An electron in an island with two mirror planes and 8 facets

In nm, the crystal is cut out by z ≥ 0, z ≤ 4, x + z ≤ 8 and x + y + z ≤ 9, with their images under sign changes of x and y. Bound the lowest eigenvalue λ of the continuum −∇² with hard walls, and the confinement energy 38.1λ/m meV for an effective mass of m = 0.067 electron masses.

Bounds are rounded outwards (lower ones down, upper ones up). Gaps, percentages and energies in meV come from the printed bounds.

facet | copies | corners | area | distance from (0, 0, 5/2) | copies×area/distance
z = 0 | 1 | (−8, −1, 0), (0, −9, 0), (8, −1, 0), (8, 1, 0), (0, 9, 0), (−8, 1, 0) | 160 | 5/2 | 64
z = 4 | 1 | (−4, −1, 4), (0, −5, 4), (4, −1, 4), (4, 1, 4), (0, 5, 4), (−4, 1, 4) | 48 | 3/2 | 32
x + z = 8 | 2 | (8, −1, 0), (8, 1, 0), (4, 1, 4), (4, −1, 4) | 8√2 | 11√2/4 | 64/11
x + y + z = 9 | 4 | (8, 1, 0), (0, 9, 0), (0, 5, 4), (4, 1, 4) | 24√3 | 13√3/6 | 576/13

The volume is 400/3 + 24 + 88/3 + 208 = 1184/3, and a ball of that volume has a lower level (Faber–Krahn), so λ ≥ 0.4766. A trial state that is constant on scaled copies of the surface gives λ ≤ π²Σ(area/distance)/(3×volume) ≈ π²×146.13/(3×394.67), at most 1.219.

The section at height z has the area S = 160 − 36z + 2z² for 0 ≤ z ≤ 4. By Faber–Krahn in the plane it costs at least V = (2.4048255…)²π/S, so the lowest level of −f″ + Vf is a lower bound. With each slab's least V, integrate −f″ + Vf = 0.803f downwards from f(4) = 0:

down to z | largest S | V ≥ | −f′/f
3.75 | 53.13 | 0.341 | 3.96
3.5 | 58.50 | 0.310 | 1.92
3.25 | 64.13 | 0.283 | 1.20
3 | 70.00 | 0.259 | 0.817
2.75 | 76.13 | 0.238 | 0.559
2.5 | 82.50 | 0.220 | 0.360
2.25 | 89.13 | 0.203 | 0.191
2 | 96.00 | 0.189 | 0.034
1.75 | 103.1 | 0.176 | −0.124
1.5 | 110.5 | 0.164 | −0.295
1.25 | 118.1 | 0.153 | −0.497
1 | 126.0 | 0.144 | −0.760
0.75 | 134.1 | 0.135 | −1.15
0.5 | 142.5 | 0.127 | −1.87
0.25 | 151.1 | 0.120 | −3.88
0 | 160.0 | 0.113 | −249

With no node, λ ≥ 0.803. Among states even under x → −x and y → −y, Liu's Crouzeix–Raviart bound (13680 faces) puts the first two levels above 0.748 and 1.23. Given the second, Lehmann–Goerisch turns each Ritz upper bound into a lower one, here with polynomials on 74 tetrahedra:

degree | functions | lower | upper | gap/upper | time
2 | 82 | 0.791 | 0.876 | 9.7% | 10 ms
3 | 293 | 0.8461 | 0.8490 | 0.34% | 40 ms
4 | 716 | 0.84789 | 0.84820 | 0.037% | 80 ms
6 | 2494 | 0.848089 | 0.848132 | 0.0051% | 0.5 s

With 0.848089 ≤ λ ≤ 0.848132, the energy is 482.271 to 482.296 meV, of which Faber–Krahn proves 56% and the slices 95%. The lowest level that is odd under x → −x lies in [1.1937, 1.1951], by the same method, so it is 196.50 to 197.34 meV higher. The lowest level that is odd under y → −y lies in [1.1821, 1.1832], by the same method, so it is 189.91 to 190.57 meV higher.